Classical Heisenberg spins on the spinel cation lattice, with J₁, J₂, J₄ and J₅′

The infinite spinel cation lattice has sites (1,1,−3), (3,−1,−1) of type A and (0,0,0), (2,2,0), (2,0,2), (0,2,2) of type B, repeated with periods (4,4,0), (4,0,4) and (0,4,4), with metric R² = x² + y² + z². Each site has a classical unit vector S in three dimensions, and H = Σ J Sᵢ·Sⱼ, counting each pair once, with couplings labelled by symmetry class.

class | R² | example | pairs per site
1 | 8 | (0,0,0) to (2,2,0), B–B | 2
2 | 11 | (−3,1,1) to (0,0,0), A–B | 4
4 | 24 | (0,0,0) to (4,−2,2), B–B | 4
5′ | 27 | (3,3,3) to (0,0,0), A–B, Δz = ±3 | 4/3

Bound the ground-state energy per site, E₀, for (J₁, J₂, J₄, J₅′) = (6, −6, 3, 5), (−3, −1, 1, 1), (10, 9, 7, −6) and (10, 11, 2, 3).

Decimal bounds are rounded outwards (lower ones down, upper ones up). Gaps come from the printed bounds.

The Luttinger–Tisza method relaxes |S| = 1 on every site to ⟨|S|²⟩ = 1 on average. The energy is then a quadratic form in Fourier modes, so E₀ ≥ min λ(k), where λ is the lowest eigenvalue of Λ = ½ Σ J e^(ik·r), summed over the separations r from one sublattice to another. Here k·r = ux + vy + wz, and the sublattices are those of (1,1,−3), (3,−1,−1), (0,0,0), (0,2,2), (2,0,2) and (2,2,0). The nonzero upper entries are
Λ₁₃ = (1/2)J₂(e^(i(3u−v−w)) + e^(i(−u+3v−w)) + e^(i(−u−v+3w))) + (1/2)J₅′ e^(i(3u+3v+3w))
Λ₁₄ = (1/2)J₂(e^(i(3u+v+w)) + e^(i(−u+v−3w)) + e^(i(−u−3v+w))) + (1/2)J₅′ e^(i(3u−3v−3w))
Λ₁₅ = (1/2)J₂(e^(i(u+3v+w)) + e^(i(u−v−3w)) + e^(i(−3u−v+w))) + (1/2)J₅′ e^(i(−3u+3v−3w))
Λ₁₆ = (1/2)J₂(e^(i(u+v+3w)) + e^(i(u−3v−w)) + e^(i(−3u+v−w))) + (1/2)J₅′ e^(i(−3u−3v+3w))
Λ₂₃ = (1/2)J₂(e^(i(u+v−3w)) + e^(i(u−3v+w)) + e^(i(−3u+v+w))) + (1/2)J₅′ e^(i(−3u−3v−3w))
Λ₂₄ = (1/2)J₂(e^(i(u+3v−w)) + e^(i(u−v+3w)) + e^(i(−3u−v−w))) + (1/2)J₅′ e^(i(−3u+3v+3w))
Λ₂₅ = (1/2)J₂(e^(i(3u+v−w)) + e^(i(−u+v+3w)) + e^(i(−u−3v−w))) + (1/2)J₅′ e^(i(3u−3v+3w))
Λ₂₆ = (1/2)J₂(e^(i(3u−v+w)) + e^(i(−u+3v+w)) + e^(i(−u−v−3w))) + (1/2)J₅′ e^(i(3u+3v−3w))
Λ₃₄ = J₁ cos(2v+2w) + J₄(cos(4u+2v−2w) + cos(4u−2v+2w))
Λ₃₅ = J₁ cos(2u+2w) + J₄(cos(2u+4v−2w) + cos(2u−4v−2w))
Λ₃₆ = J₁ cos(2u+2v) + J₄(cos(2u−2v+4w) + cos(2u−2v−4w))
Λ₄₅ = J₁ cos(2u−2v) + J₄(cos(2u+2v+4w) + cos(2u+2v−4w))
Λ₄₆ = J₁ cos(2u−2w) + J₄(cos(2u+4v+2w) + cos(2u−4v+2w))
Λ₅₆ = J₁ cos(2v−2w) + J₄(cos(4u+2v+2w) + cos(4u−2v−2w))

Symmetric points of the zone, with some exact eigenvalues, are:
k₁ = (0°, 0°, 0°): −J₁ − 2J₄ (×3), 0, and two more
k₂ = (45°, 0°, 0°): 2J₄ − J₁ (×2), and four more
k₃ = (45°, 22.5°, 0°): J₁ − 2J₄ (×2), and four more
k₄ = (22.5°, 22.5°, 22.5°): −J₁ (×2), and four more

For (6, −6, 3, 5), in terms of each class's mean C = ⟨Sᵢ·Sⱼ⟩, the energy per site is E = 12C₁ − 24C₂ + 12C₄ + (20/3)C₅′ ≥ −164/3. A squared sum of the spins a, b, c, … of a cluster is never negative, and averaging it over the cluster's symmetry images constrains these means. Brackets give the classes of its pairs. Elaborate squares can do better than simple ones, but are listed only where they match the best bound from λ.
On the 5-site cluster a (0,−2,−2), b (3,−1,−1), c (0,0,0), d (2,2,0), e (2,0,2) [ac, cd, ce, de in class 1; ab, bc, bd, be in 2; ad, ae in 4], L₁ = ⟨|a − b + c + d + e|²⟩ = 5 + 8C₁ − 8C₂ + 4C₄ ≥ 0.
On the sites of L₁, ⟨|a − 2b + c + d + e|²⟩ = 8 + 8C₁ − 16C₂ + 4C₄, so L₂ = 2 + 2C₁ − 4C₂ + C₄ ≥ 0.
On the tetrahedron a (−4,2,−2), b (0,0,0), c (−3,1,1), d (−2,4,2) [ac, bc, cd in 2; ab, ad, bd in 4], ⟨|a + b − c + d|²⟩ = 4 − 6C₂ + 6C₄, so L₃ = 2 − 3C₂ + 3C₄ ≥ 0. So E + 245/12 = (3/4)L₁ + 3L₂ + 2L₃ + (20/3)(1 + C₅′) ≥ 0.
In floating point, λ = −12, −11, −11, −16.2635 at the symmetric points. The least found is −16.2635, at k₄. A grid of N steps along each reciprocal period misses at most B(2π/N)²/8, where B sums bounds on Λ's second derivatives in those phases. With B = 2997/64, the grids N = 8, 64, 8192 (refined only where needed, in interval arithmetic) each have the least λ = −16.26346, and so prove E₀ ≥ −19.9, −16.320, −16.2635, in 4 s. The eigenvector at (22.5°, 22.5°, 22.5°) would need |S|² = (3/2, 3/2, 3, 0, 0, 0) on the sublattices.
Lyons and Kaplan fix ⟨|S|²⟩ on each type of site, so a shift of Λ’s diagonal that sums to zero costs unit spins nothing. Adding 151/25 on A and −151/50 on B lifts the least λ to −15.3726, at k₄. With B = 2997/64, the grid N = 8192 has the least λ = −15.37256, and so proves E₀ ≥ −15.3726, in 5 s. The eigenvector at (22.5°, 22.5°, 22.5°) would need |S|² = (1.10, 1.10, 3.80, 0, 0, 0) on the sublattices.
Coplanar spins at azimuth k·r + φ on the site at r (one φ for each sublattice), with k = (0°, 30°, 30°), φ = (0°, 0°, 0°, 0°, 180°, 180°), all at polar angle 90° (as whenever none is given), have C = (−1/4, 1/4, 1/4, −1) and E = −38/3. Noncoplanar spins with k = (25.8°, 0°, 25.8°), φ = (0°, 0°, 0°, 180°, 0°, 180°) and polar angles (90°, 90°, 90°, 26.8°, 90°, 153.2°) have C = (−0.32367, 0.26975, 0.06878, −0.67785) and E ≤ −14.0516. Noncoplanar spins, optimized in the 24-site cell with periods (4,0,4), (4,8,−4), (−4,8,4) (directions not listed), have C = (−1/6, 0.3535534, −1/6, −0.3535534) and E ≤ −14.8423. So −15.3726 ≤ E₀ ≤ −14.8423. Relative to the size of the upper bound, the gaps were 268% (bonds), 38% (squares), 9.6% (Luttinger–Tisza) and 3.6% (Lyons–Kaplan).

For (−3, −1, 1, 1), E = −6C₁ − 4C₂ + 4C₄ + (4/3)C₅′ ≥ −46/3.
On the sites of L₃, L₄ = ⟨|a + b − 2c + d|²⟩ = 7 − 12C₂ + 6C₄ ≥ 0.
On the tetrahedron a (−1,3,−1), b (0,0,0), c (2,2,0), d (2,0,2) [bc, bd, cd in 1; ab, ac in 2; ad in 5′], L₅ = ⟨|a − b − c + 2d|²⟩ = 7 − 6C₁ − 4C₂ + 4C₅′ ≥ 0.
On the tetrahedron a (−2,−2,0), b (0,0,0), c (2,0,2), d (0,2,2) [ab, bc, bd, cd in 1; ac, ad in 4], L₆ = ⟨|a − 2b + c + d|²⟩ = 7 − 10C₁ + 4C₄ ≥ 0. So E + 103/15 = (32/45)L₃ + (2/45)L₄ + (1/3)L₅ + (2/5)L₆ ≥ 0.
Here λ = −4.7016, −5.7016, −5, −6 at the symmetric points. The least found is −6.0970, at k = (35.3°, 0°, 0°). With B = 243/16, the grids N = 8, 64, 8192 have the least λ = −6.0880, −6.0969, −6.09698, and so prove E₀ ≥ −7.3, −6.116, −6.0970, in 6 s. The eigenvector there would need |S|² = (0.38, 0.38, 1.31, 1.31, 1.31, 1.31) on the sublattices.
Adding −58/25 on A and 29/25 on B lifts the least λ to −5.6711, at k = (33.2°, 0°, 0°). With B = 243/16, the grid N = 8192 has the least λ = −5.671097, and so proves E₀ ≥ −5.6711, in 4 s.
Coplanar spins with k = (56.8°, 0°, 0°), φ = (0°, 180°, 90°, 90°, −90°, −90°) have C = (0.60023, 0.50225, 0.04042, −0.16677) and E ≤ −5.6710. So −5.6711 ≤ E₀ ≤ −5.6710. The gaps were 170% (bonds), 21% (squares), 7.5% (Luttinger–Tisza) and 0.0018% (Lyons–Kaplan, all from the grid and rounding).

For (10, 9, 7, −6), E = 20C₁ + 36C₂ + 28C₄ − 8C₅′ ≥ −92.
On the sites of L₁, L₇ = ⟨|a + b + c + d + e|²⟩ = 5 + 8C₁ + 8C₂ + 4C₄ ≥ 0.
On the sites of L₃, ⟨|a + b + c + d|²⟩ = 4 + 6C₂ + 6C₄, so L₈ = 2 + 3C₂ + 3C₄ ≥ 0.
On (−4,2,−2), (0,0,0), (−2,4,2) [all pairs in class 4], ⟨|a + b + c|²⟩ = 3 + 6C₄, so L₉ = 1 + 2C₄ ≥ 0. So E + 193/6 = (5/2)L₇ + (16/3)L₈ + L₉ + 8(1 − C₅′) ≥ 0.
Here λ = −24, −17.1327, −13.1327, −23.3345 at the symmetric points. The least found is −25.3395, at k = (20.3°, 0°, 0°). With B = 5163/64, the grids N = 8, 64, 8192 have the least λ = −25.2818, −25.3352, −25.3395, and so prove E₀ ≥ −31.6, −25.433, −25.3396, in 3 s. The eigenvector there would need |S|² = (0.12, 0.12, 1.44, 1.44, 1.44, 1.44) on the sublattices.
Adding −141/50 on A and 141/100 on B lifts the least λ to −24.1378, at k = (21.3°, 0°, 0°). With B = 5163/64, the grid N = 8192 has the least λ = −24.1378, and so proves E₀ ≥ −24.1379, in 4 s. The eigenvector there would need |S|² = (0.18, 0.18, 1.41, 1.41, 1.41, 1.41) on the sublattices.
Coplanar spins with k = (28.8°, 0°, 0°), φ = (0°, 180°, −90°, −90°, 90°, 90°) have C = (−0.023885, 0.011506, −0.499144, 0.998027) and E ≤ −22.0237. Coplanar spins with k = (22.5°, 22.5°, −22.5°), φ = (0°, 45°, 0°, 0°, 180°, −157.5°) and polar angles (110.9°, 110.9°, 180°, 0°, 0°, 118.2°) have C = (−0.2454, −0.2529, −0.2454, 0.1588) and E ≤ −22.1540. Noncoplanar spins, optimized in the 24-site cell with periods (4,0,4), (4,8,−4), (−4,8,4) (directions not listed), have C = (−0.17578, −0.34375, −0.17578, 0.34375) and E ≤ −23.5624. So −24.1379 ≤ E₀ ≤ −23.5624. The gaps were 290% (bonds), 37% (squares), 7.5% (Luttinger–Tisza) and 2.4% (Lyons–Kaplan).

For (10, 11, 2, 3), E = 20C₁ + 44C₂ + 8C₄ + 4C₅′ ≥ −76.
On a (3,−1,−1), b (0,0,0), c (2,2,0), d (2,0,2), e (0,2,2) [bc, bd, be, cd, ce, de in 1; ab, ac, ad in 2; ae in 5′], ⟨|2a + b + c + d + e|²⟩ = 8 + 12C₁ + 12C₂ + 4C₅′, so L₁₀ = 2 + 3C₁ + 3C₂ + C₅′ ≥ 0.
On the tetrahedron a (3,−1,−1), b (0,0,0), c (2,2,0), d (2,0,2) [bc, bd, cd in 1; ab, ac, ad in 2], L₁₁ = ⟨|2a + b + c + d|²⟩ = 7 + 6C₁ + 12C₂ ≥ 0.
On the sites of L₃, L₁₂ = ⟨|a + b + 2c + d|²⟩ = 7 + 12C₂ + 6C₄ ≥ 0. So E + 80/3 = 4L₁₀ + (4/3)L₁₁ + (4/3)L₁₂ ≥ 0.
Here λ = −34.0727, −6, −11.5440, −21.2132 at the symmetric points. The least found is −34.0727, at k₁. That is weaker than the bound so far. The eigenvector at (0°, 0°, 0°) would need |S|² = (2.072, 2.072, 0.464, 0.464, 0.464, 0.464) on the sublattices.
Adding 452/21 on A and −226/21 on B lifts the least λ to −24.7619, at k₁. With B = 735/16, the grid N = 8192 has the least λ = −24.7619, and so proves E₀ ≥ −24.7620, in 2 s.
Coplanar spins with k = (0°, 0°, 0°), φ = (0°, 0°, 180°, 106.6°, 180°, −106.6°) have C = (0.2176649, −0.6428442, 0.2176649, −0.6428442) and E ≤ −24.7619. So −24.7620 ≤ E₀ ≤ −24.7619. The gaps were 207% (bonds), 7.7% (squares) and 0.00040% (Lyons–Kaplan, all from the grid and rounding).